The saturation field of a spin-(1, ½) Heisenberg strip with two sites, one triangle and one square per cell

Each cell n ∈ ℤ has spins aₙ and bₙ of lengths 1 and ½ (ħ = 1), and

H = H₀ − h Sᶻ_total, with H₀ = Σₙ [aₙ·bₙ + aₙ·bₙ₊₁ + bₙ·aₙ₊₁ + aₙ·aₙ₊₂].

Bracket h_sat, the least h at which the polarized state is a ground state.

Upper bounds are rounded up.

The polarized state has ⟨H₀⟩ = 3 × 1/2 + 1 = 2.5 per cell. A magnon (one spin lowered by a step) of momentum k costs an eigenvalue of h + T, where the Hermitian matrix T has

T_aa = −3.5 + 2 cos 2k, T_bb = −3, T_ab = √2 (0.5 + cos k).

With u = cos k, det(h + T) = h² + 4u²h − 8.5h − 14u² − 2u + 16. This is h(h − 4.5) at k = 0 and h² − 4.5h + 4 at k = π. Over all k, the largest root in h occurs at k ≈ 0.464π. Below it a magnon lowers the energy, so h_sat ≥ h₁ = (9 + √6)/2 ≈ 5.72474.

For each spin let ν = s − Sᶻ and β = S⁺/√(2s). Then, summing the quadratic form over sites, H = const + β†(h + T)β + V, with

V = Σₙ [ν(aₙ)ν(bₙ) + ν(aₙ)ν(bₙ₊₁) + ν(bₙ)ν(aₙ₊₁) + ν(aₙ)ν(aₙ₊₂) + (h − 3.5) ν(aₙ)(ν(aₙ) − 1)/2].

Every part is nonnegative at h₁, so h_sat = h₁ exactly.

For comparison, H is the sum of the translates of

K = (1/2) (a₁·b₁ + a₂·b₂ + b₁·a₂ + b₂·a₃) + a₁·b₂ + a₁·a₃ − h[(1/3) (aᶻ₁ + aᶻ₂ + aᶻ₃) + (1/2) (bᶻ₁ + bᶻ₂)],

whose polarized state lies below all its states with 1, 2, 3 and 4 magnons beyond h ≈ 7.8994, 6.539, 5.040 and 4.104 respectively (no larger number needs more than the highest of these), so h_sat ≤ 7.900. Adding to K the best terms that cancel between translates gives 5.72475.

With coupling g on aₙ·aₙ₊₂, the cluster a₁…b₃ confirms each h₁ as h_sat to 0.00001:

g | h₁ | reached at
−1 | 4.5 | k = 0
0.25 | 4.5 | k = 0
0.5 | 4.5 | k = 0
1.5 | (65 + √697)/12 ≈ 7.6167 | k ≈ 0.488π
2 | (51 + 3√73)/8 ≈ 9.5790 | k ≈ 0.494π
3 | (50 + √979)/6 ≈ 13.5482 | k ≈ 0.497π